Classical Heisenberg spins on the three-layer bcc(100) film, with J₁, J₂, J₂′ and J₂″

The infinite three-layer bcc(100) film consists of the integer points (x, y, z) with x ≡ y ≡ z mod 2 and z = 0, 2 (type A) or 1 (type B), with metric R² = x² + y² + z². Each site has a classical unit vector S in three dimensions, and H = Σ J Sᵢ·Sⱼ, counting each pair once, with couplings labelled by symmetry class.

class | R² | example | pairs per site
1 | 3 | (0,0,0) to (1,1,1), A–B | 8/3
2 | 4 | (0,0,0) to (2,0,0), A–A, Δz = 0 | 4/3
2′ | 4 | (−1,1,1) to (1,1,1), B–B | 2/3
2″ | 4 | (0,0,0) to (0,0,2), A–A, Δz = ±2 | 1/3

Bound the ground-state energy per site, E₀, for (J₁, J₂, J₂′, J₂″) = (−6, 2, 5, 5), (12, 4, 9, 8), (−10, −8, 3, 5) and (3, 3, 3, 2).

Decimal bounds are rounded outwards (lower ones down, upper ones up). Gaps come from the printed bounds.

The Luttinger–Tisza method relaxes |S| = 1 on every site to ⟨|S|²⟩ = 1 on average. The energy is then a quadratic form in Fourier modes, so E₀ ≥ min λ(k), where λ is the lowest eigenvalue of Λ = ½ Σ J e^(ik·r), summed over the separations r from one sublattice to another. Here k·r = ux + vy, and the sublattices are those of (0,0,0), (0,0,2) and (1,1,1). The nonzero upper entries are
Λ₁₁ = Λ₂₂ = J₂(cos 2u + cos 2v)
Λ₁₂ = (1/2)J₂″
Λ₁₃ = Λ₂₃ = 2J₁ cos u cos v
Λ₃₃ = J₂′(cos 2u + cos 2v)

Symmetric points of the zone, with some exact eigenvalues, are:
k₁ = (0°, 0°): (4J₂ − J₂″)/2, and two more
k₂ = (90°, 0°): −J₂″/2, 0, J₂″/2
k₃ = (90°, 90°): (−4J₂ − J₂″)/2, −2J₂′, (J₂″ − 4J₂)/2

For (−6, 2, 5, 5), in terms of each class's mean C = ⟨Sᵢ·Sⱼ⟩, the energy per site is E = −16C₁ + (8/3)C₂ + (10/3)C₂′ + (5/3)C₂″ ≥ −71/3. A squared sum of the spins a, b, c, … of a cluster is never negative, and averaging it over the cluster's symmetry images constrains these means. Brackets give the classes of its pairs. Elaborate squares can do better than simple ones, but are listed only where they match the best bound from λ.
On the triangle a (0,0,0), b (1,1,1), c (0,0,2) [ab, bc in class 1; ac in 2″], L₁ = ⟨|a − b + c|²⟩ = 3 − 4C₁ + 2C₂″ ≥ 0.
On the tetrahedron a (0,0,0), b (2,0,0), c (1,−1,1), d (1,1,1) [ac, ad, bc, bd in 1; ab in 2; cd in 2′], ⟨|a + b − c − d|²⟩ = 4 − 8C₁ + 2C₂ + 2C₂′, so L₂ = 2 − 4C₁ + C₂ + C₂′ ≥ 0.
On the tetrahedron a (0,0,0), b (−1,1,1), c (1,1,1), d (0,0,2) [ab, ac, bd, cd in 1; bc in 2′; ad in 2″], ⟨|a − b − c + d|²⟩ = 4 − 8C₁ + 2C₂′ + 2C₂″, so L₃ = 2 − 4C₁ + C₂′ + C₂″ ≥ 0. So E + 26/3 = (1/3)L₁ + (8/3)L₂ + L₃ + (1/3)(1 − C₂′) ≥ 0.
In floating point, λ = −8.8106, −5/2, −10 at the symmetric points. The least found is −10, at k₃. That is weaker than the bound so far. The eigenvector at (90°, 90°) would need |S|² = (0, 0, 3) on the sublattices.
Lyons and Kaplan fix ⟨|S|²⟩ on each type of site, so a shift of Λ’s diagonal that sums to zero costs unit spins nothing. Adding −32/17 on A and 64/17 on B lifts the least λ to −8.3849, at k₁. A grid of N steps along each reciprocal period misses at most B(2π/N)²/8, where B sums bounds on Λ's second derivatives in those phases. With B = 22, the grid N = 8192 (refined only where needed, in interval arithmetic) has the least λ = −8.38486, and so proves E₀ ≥ −8.3849.
Collinear spins at azimuth k·r + φ on the site at r (one φ for each sublattice), with k = (0°, 0°), φ = (0°, 0°, 0°), all at polar angle 90° (as whenever none is given), have C = (1, 1, 1, 1) and E = −25/3. Coplanar spins with k = (90°, 90°), φ = (180°, 0°, 180°) and polar angles (22.6°, 22.6°, 0°) have C = (0.9232, 0.7046, 1, 0.7046) and E ≤ −8.3846. So −8.3849 ≤ E₀ ≤ −8.3846. Relative to the size of the upper bound, the gaps were 182% (bonds), 3.4% (squares) and 0.0036% (Lyons–Kaplan, at the level of rounding).

For (12, 4, 9, 8), E = 32C₁ + (16/3)C₂ + 6C₂′ + (8/3)C₂″ ≥ −46.
On the sites of L₃, ⟨|a + b + c + d|²⟩ = 4 + 8C₁ + 2C₂′ + 2C₂″, so L₄ = 2 + 4C₁ + C₂′ + C₂″ ≥ 0.
On the sites of L₂, ⟨|a + b + c + d|²⟩ = 4 + 8C₁ + 2C₂ + 2C₂′, so L₅ = 2 + 4C₁ + C₂ + C₂′ ≥ 0. So E + 18 = (8/3)L₄ + (16/3)L₅ + 2(1 − C₂′) ≥ 0.
Here λ = −19.0735, −4, −18 at the symmetric points. The least found is −19.0735, at k₁. That is weaker than the bound so far. The eigenvector at (0°, 0°) would need |S|² = (0.816, 0.816, 1.368) on the sublattices.
Adding −6 on A and 12 on B lifts the least λ to −18, at k₁ and k₃.
Collinear spins with k = (0°, 0°), φ = (0°, 0°, 180°) have C = (−1, 1, 1, 1) and E = −18. So E₀ = −18. The gaps were 156% (bonds) and 0 (squares).

For (−10, −8, 3, 5), E = −(80/3)C₁ − (32/3)C₂ + 2C₂′ + (5/3)C₂″ ≥ −41. Better, E + 101/3 = 2L₃ + (56/3)(1 − C₁) + (32/3)(1 − C₂) + (1/3)(1 − C₂″) ≥ 0.
Here λ = −33.6676, −5/2, −6 at the symmetric points. The least found is −33.6676, at k₁. That is weaker than the bound so far.
Adding −1/6 on A and 1/3 on B lifts the least λ to −101/3, at k₁.
Collinear spins with k = (0°, 0°), φ = (0°, 0°, 0°) have C = (1, 1, 1, 1) and E = −101/3. So E₀ = −101/3. The gaps were 22% (bonds) and 0 (squares).

For (3, 3, 3, 2), E = 8C₁ + 4C₂ + 2C₂′ + (2/3)C₂″ ≥ −44/3. Better, E + 20/3 = (2/3)L₄ + (4/3)L₅ + (8/3)(1 + C₂) ≥ 0.
Here λ = −2, −1, −7 at the symmetric points. The least found is −7, at k₃. That is weaker than the bound so far. The eigenvector at (90°, 90°) would need |S|² = (3/2, 3/2, 0) on the sublattices.
Adding 1/3 on A and −2/3 on B lifts the least λ to −20/3, at k₃.
Collinear spins with k = (90°, 90°), φ = (0°, 180°, 0°) have C = (0, −1, −1, −1) and E = −20/3. So E₀ = −20/3. The gaps were 120% (bonds) and 0 (squares).